Exactly solvable pieces for the spin-1 Heisenberg model on the ruby lattice, J = (1, 1)

Spins 1 sit on the infinite ruby lattice (3.4.6.4). Its 2D cell has six sites (A1 to A6), and A4(0,1) is A4 shifted by (0,1) cells. Each cell's twelve bonds form two symmetry classes:
class 1, J₁ = 1: A1–A3, A1–A6, A2–A4, A2–A5, A3–A6, A4–A5 (making triangles)
class 2, J₂ = 1: A1–A2, A1–A4(0,1), A2–A3(−1,0), A3–A5(0,1), A4–A6(−1,0), A5–A6 (making hexagons)
H = Σ J Sᵢ·Sⱼ counts each bond once, with ħ = 1. Bound the ground-state energy per site, e.

Decimal bounds are rounded outwards (lower ones down, upper ones up). Gaps and percentages come from the printed numbers.

Let cₖ be the mean of ⟨S·S⟩ over class k. The classes have 1 and 1 bonds per site, so e = c₁ + c₂. An operator inequality on a small piece, averaged over its symmetry copies, constrains c₁ and c₂ in any state. Minimizing e under such constraints gives a lower bound. A piece's sites are numbered as listed, and a sum of spins shares its letter with its quantum number.

Single bonds allow −2 ≤ c₁, c₂ ≤ 1, so e ≥ −4, with the optimum c = (−2, −2).

Stars.
(a) On the four-arm star {A1, A2, A3, A6, A4(0,1)}, K = S₂+S₃+S₄+S₅ and T = S₁+K give S₁·K = (1/2)T(T+1) − (1/2)K(K+1) − 1, with minimum −5 at (K, T) = (4, 3) (next −4 at (3, 2), then −3 at (2, 1)). Its bonds 1–3, 1–4 (class 1) and 1–2, 1–5 (class 2) give 2c₁ + 2c₂ ≥ −5, which the last optimum's −8 violates.
By (a), e = (1/2)(2c₁ + 2c₂) ≥ −5/2, now at c = (−1, −3/2).

Simplices.
(b) On the triangle {A1, A3, A6}, T = S₁+S₂+S₃ gives S₁·S₂ + S₁·S₃ + S₂·S₃ = (1/2)T(T+1) − 3, with minimum −3 at T = 0 (next −2 at 1, then 0 at 2). Its three bonds of class 1 give 3c₁ ≥ −3, which the last optimum's −3 just meets.
They gain nothing, as c = (−1, −3/2) still satisfies the one inequality kept for these pieces.

Complete multipartite pieces.
(c) On the square {A1, A5, A2, A6} (opposite corners first), K = S₁+S₂, L = S₃+S₄ and T = K+L give K·L = (1/2)T(T+1) − (1/2)L(L+1) − (1/2)K(K+1), with minimum −6 at (K, L, T) = (2, 2, 0) (next −5 at (2, 2, 1)). Its bonds 1–4, 2–3 (class 1) and 1–3, 2–4 (class 2) give 2c₁ + 2c₂ ≥ −6, which the last optimum's −5 satisfies.
They gain nothing, as c = (−1, −3/2) still satisfies the one inequality kept for these pieces.

Pieces with weighted inner bonds.
(d) On the 5-site piece {A1, A2, A4(0,1), A3, A6}, K = S₄+S₅, L = S₂+S₃+K and T = S₁+L give 2S₁·L + S₄·S₅ = T(T+1) − L(L+1) + (1/2)K(K+1) − 4, with minimum −9 at (K, L, T) = (1, 3, 2) and (2, 4, 3) (next −8 at (0, 2, 1)). Its bonds 1–4, 1–5, 4–5 (class 1) and 1–2, 1–3 (class 2), counted with their weights, give 5c₁ + 4c₂ ≥ −9, which the last optimum's −11 violates.
The new optimum also rests on a piece of an earlier kind.
(e) On the two-arm star {A1, A2, A4(0,1)}, K = S₂+S₃ and T = S₁+K give S₁·K = (1/2)T(T+1) − (1/2)K(K+1) − 1, with minimum −3 at (K, T) = (2, 1) (next −2 at (1, 0), then −1 at (1, 1) and (2, 2)). Its two bonds of class 2 give 2c₂ ≥ −3, which the last optimum's −3 just meets.
By (e) and (d), e = (1/10)(2c₂) + (1/5)(5c₁ + 4c₂) ≥ −3/10 − 9/5 = −21/10, now at c = (−3/5, −3/2).

Trial states give upper bounds.
Point the spins in a plane, with A1 at 0°, A2 at 180°, A3 at 120°, A4 at 300°, A5 at 60°, A6 at 240°, and turn them by 120° and 240° per cell along the two axes. Then c₁ = cos 120° and c₂ = cos 180°, so e ≤ −3/2 = −1.5.
Put A2 and A6 down and A1, A3, A4 and A5 up, reversing with each step along the second axis. Then 4 of 6 and 6 of 6 bonds are antiparallel, so c = (−1/3, −1) and e ≤ −4/3 < −1.3333.
On each antiparallel bond, with i up and j down, now apply exp(−2iθ SˣᵢSʸⱼ), and write s = sin θ, u = cos θ. These gates commute, and a partner of spin S shortens a site's mean spin by u^(2S). Summing 2S over a site's partners gives m = 6 (A1, A3, A4, A5) and 8 (A2, A6). With g = uᵐ⁻¹, a gated bond's ⟨S·S⟩ is multiplied by gᵢgⱼ + s(gᵢ + gⱼ), and any other's by u^(2S) for each partner that its ends don't share:
  c₁ = (1/3)u⁸ − (2/3)u¹² − (2/3)su⁵ − (2/3)su⁷
  c₂ = −(1/3)u¹⁰ − (2/3)u¹² − (4/3)su⁵ − (2/3)su⁷
At s = 0.18, c ≈ (−0.47238, −1.15781) and e ≤ −1.6301.

Each row keeps the pieces above it, except in the last column. Gaps run from the exact fractions above to the −1.6301 of the gated state, relative to its magnitude.
pieces added | inequalities kept for these pieces (the strongest for each left side) | e ≥ | gap | e ≥ from these and single bonds
single bonds | 4 | −4.0000 | 145% | −4.0000
stars | 5 | −2.5000 | 53% | −2.5000
simplices | 1 | −2.5000 | 53% | −3.0000
complete multipartite pieces | 1 | −2.5000 | 53% | −3.0000
pieces with weighted inner bonds | 10 | −2.1000 | 29% | −2.2000
The last column also rests on:
  for simplices, e = c₂ + (1/3)(3c₁) ≥ −2 − 1 = −3
  for complete multipartite pieces, e = (1/2)(2c₁ + 2c₂) ≥ −3
  for pieces with weighted inner bonds, e = (1/5)c₂ + (1/5)(5c₁ + 4c₂) ≥ −2/5 − 9/5 = −11/5
Of the inequalities kept in all rows together, twelve aren't printed above, as no bound in the table needs them.

So −2.1000 ≤ e ≤ −1.6301. The gated state leaves slack 0.6844 in (e) and 2.0069 in (d). Multiplied by 1/10 and 1/5, that is 15% and 85% of the gap of 0.4699. With e ≤ −1.6301, the inequalities above force −1.000 ≤ c₁ ≤ −0.130; −1.500 ≤ c₂ ≤ −0.630.

Varying J₂ alone needs no new inequality. The bound is then a broken line:
J₂ | optimal c | e ≥
0 to 4/5 | (−1, −1) | −1 − J₂
4/5 to 2 | (−3/5, −3/2) | −3/5 − (3/2)J₂